20 spin-polarized fermions on Haldane's sphere at 2l = 24 with Gaussian repulsion

N = 20 spin-polarized fermions share the 25 orbitals of one Landau level on a sphere, a finite shell with l = 12. That is one flux quantum below the value 2l = (5/4) N of the conjugate Laughlin ν = 4/5 state. With n_m the number of pairs of angular momentum 2l − m (m odd), and Haldane's pseudopotentials V_m as coefficients,
H = 0.699 n₁ + 0.5 n₃ + 0.365 n₅ + 0.274 n₇ + 0.211 n₉ + 0.166 n₁₁ + 0.135 n₁₃ + 0.114 n₁₅ + 0.098 n₁₇ + 0.088 n₁₉ + 0.082 n₂₁ + 0.078 n₂₃.
These are the rounded values for exp(−r²/18) in the n = 0 Landau level, with r the chord in magnetic lengths ℓ and radius √12. There is no neutralizing background. Bound the ground-state energy E.

Bounds are rounded outwards (lower ones down, upper ones up), and the certificate's constant down. Gaps come from the printed numbers.

The 12 numbers n_m ≥ 0 sum to 190. Spread evenly over the pair states they give 61.888, the mean energy of all 53,130 states. The occupations 0111111111100011111111110 of the L_z orbitals give E ≤ 61.149. An unrestricted determinant (0.1 s) gives E ≤ 60.978. The best vector in 1,394 occupation states (0.4 s) gives E ≤ 60.880. Gaps to the best upper bound are given as shares of the 1.008 gained below that mean.

Minimizing ⟨H⟩ over mean n_m, under conditions that every state obeys, bounds E from below. The rank-k density multipole has the square G_k = 20 + 2 Σ R_k(m) n_m ≥ 0, where the 6j symbol in R_k(m) = 25(−1)^m{12 12 24−m; 12 12 k} makes it a polynomial in x = (24 − m)(25 − m)/312 − 1: R₁ = x, R₂ = (312 x² + x − 104)/207. The five holes form h_m = n_m − (3/5) w_m ≥ 0 pairs in a channel of w_m states, so n₁ ≥ 141/5, n₃ ≥ 129/5, n₅ ≥ 117/5 and so on.
With G₁ alone, the minimum 50.170 has n₇ = 160 and n₉ = 30, where R₁ ≈ −0.019, −0.231 and G₁ = 0. Dually, with rounded multipliers, every V_m ≥ 0.2797 + 0.2978 R₁, and Σ R_k n_m ≥ −10, so E ≥ 190·0.2797 − 10·0.2978 ≥ 50.165.
With G₁ and G₂ alone, the minimum 58.641 has n₃ ≈ 20.21, n₅ ≈ 122.98 and n₂₃ ≈ 46.82, where R₂ ≈ −0.152, −0.430, 0.981 and G₁ = G₂ = 0. Dually, again with rounded multipliers, every V_m ≥ 0.3352 + 0.3819 R₁ + 0.1245 R₂, so E ≥ 190·0.3352 − 10·0.5064 ≥ 58.624.
With G₁, …, G₃ alone, the minimum 60.531 has n₁ ≈ 1.17, n₃ ≈ 94.59, n₁₃ ≈ 85.99 and n₁₇ ≈ 8.25, where R₃ ≈ 0, −0.449, 0.391, −0.145 and G₁ = G₂ = G₃ = 0.
With G₁, …, G₄ alone, the minimum 60.671 has n₁ ≈ 31.33, n₅ ≈ 76.94, n₁₁ ≈ 33.08, n₁₃ ≈ 11.61 and n₁₇ ≈ 37.03, where R₄ ≈ −0.298, 0.194, −0.134, −0.388, −0.178 and G₁ = G₂ = G₃ = G₄ = 0.
Each row gives the bound, and the multipole that its minimum violates most, both from unrounded n_m.
conditions | E ≥ | gap | worst multipole | time
G_k, k ≤ 1 | 50.170 | 1063% | G₂ = −166 | <1 ms
G_k, k ≤ 2 | 58.641 | 222% | G₃ = −165 | <1 ms
G_k, k ≤ 3 | 60.531 | 35% | G₄ = −105 | <1 ms
G_k, k ≤ 4 | 60.671 | 21% | G₈ = −50 | <1 ms
G_k, k ≤ 5 | 60.671 | 21% | G₈ = −50 | <1 ms
G_k, k ≤ 6 | 60.671 | 21% | G₇ = −49 | 1 ms
G_k, k ≤ 8 | 60.700 | 18% | G₁₁ = −48 | 2 ms
G_k, k ≤ 10 | 60.700 | 18% | G₁₁ = −48 | 2 ms
G_k, k ≤ 12 | 60.711 | 17% | G₁₃ = −26 | 3 ms
G_k, k ≤ 16 | 60.719 | 16% | G₂₀ = −2.1 | 5 ms
G_k, k ≤ 20 | 60.721 | 16% | all ≥ 0 | 6 ms
all G_k, holes | 60.823 | 5.7% | all ≥ 0 | 10 ms
Onsager's choice, subtracting the potential's own multipole expansion, gives 60.633 (gap 25%).

A rounded certificate for the full linear program subtracts
0.16267 G₁ + 0.04146 G₂ + 0.00109 G₅ + 0.09522 h₁ + 0.03408 h₃ + 0.00708 h₅ + 0.00037 h₁₁ + 0.00092 h₁₃ + 0.00142 h₁₅ + 0.00006 h₁₇ + 0.00048 h₂₁
from H, leaving the constant −0.336826 and pair energies ≥ 0.321892. So E ≥ 190·0.321892 − 0.336826 ≥ 60.822. The best trial state's excess of 0.058 over that sits, by unrounded values, in G₂ (55%), h₅ (20%), G₁ (11%) and G₅ (9%), with the other 5% in smaller terms. The unrounded certificate, which isn't printed, proves the stronger 60.823.

For cubic O, O†O + OO† has no three-body part, so it constrains the n_m too. Its positivity for O = a†a†a† (T1: 31 blocks up to 4×4, 30 ms) leaves the bound as it is. Adding O = a†a†a (T2: 35 blocks up to 12×12, 90 ms) gives 60.847 (gap 3.3%). In all, 60.847 ≤ E ≤ 60.880, with the lower bound from the run with T2, whose own certificate isn't printed.

The mean n_m for m ≤ 19 at each optimum, and the structure factor from all the unrounded n_m (uncertified):
m | x | spread evenly | linear program | + T1, T2 | best trial
1 | 0.77 | 29.77 | 28.20 | 28.20 | 28.20
3 | 0.48 | 27.23 | 25.80 | 25.80 | 25.81
5 | 0.22 | 24.70 | 23.40 | 24.06 | 25.03
7 | −0.02 | 22.17 | 25.51 | 25.48 | 24.12
9 | −0.23 | 19.63 | 22.56 | 20.41 | 20.31
11 | −0.42 | 17.10 | 16.20 | 17.23 | 17.22
13 | −0.58 | 14.57 | 13.80 | 14.12 | 14.47
15 | −0.71 | 12.03 | 11.40 | 11.58 | 11.88
17 | −0.82 | 9.50 | 9.00 | 9.37 | 9.41
19 | −0.90 | 6.97 | 6.84 | 7.03 | 7.01
G_k/20 for k = 1, …, 12, linear program: 0, 0, 0.25, 0.63, 0, 0.19, 0.26, 0.45, 0.10, 0.25, 0.20, 0.35.
+ T1, T2: 0.00, 0.02, 0.27, 0.49, 0.16, 0.15, 0.26, 0.34, 0.26, 0.19, 0.20, 0.30.
Best trial: 0.002, 0.04, 0.27, 0.42, 0.23, 0.18, 0.23, 0.29, 0.27, 0.24, 0.25, 0.26.

Adding ⟨H⟩ ≤ 60.881 (just above the upper bound) and extremizing each quantity proves that every ground state has 28.20 ≤ ⟨n₁⟩ ≤ 28.60, 25.80 ≤ ⟨n₃⟩ ≤ 26.89, 3.66 ≤ ⟨G₄⟩ ≤ 12.52 and G₁ ≤ 0.202. As L(L + 1) = 156 G₁, its angular momentum is L ≤ 5, out of a possible 50.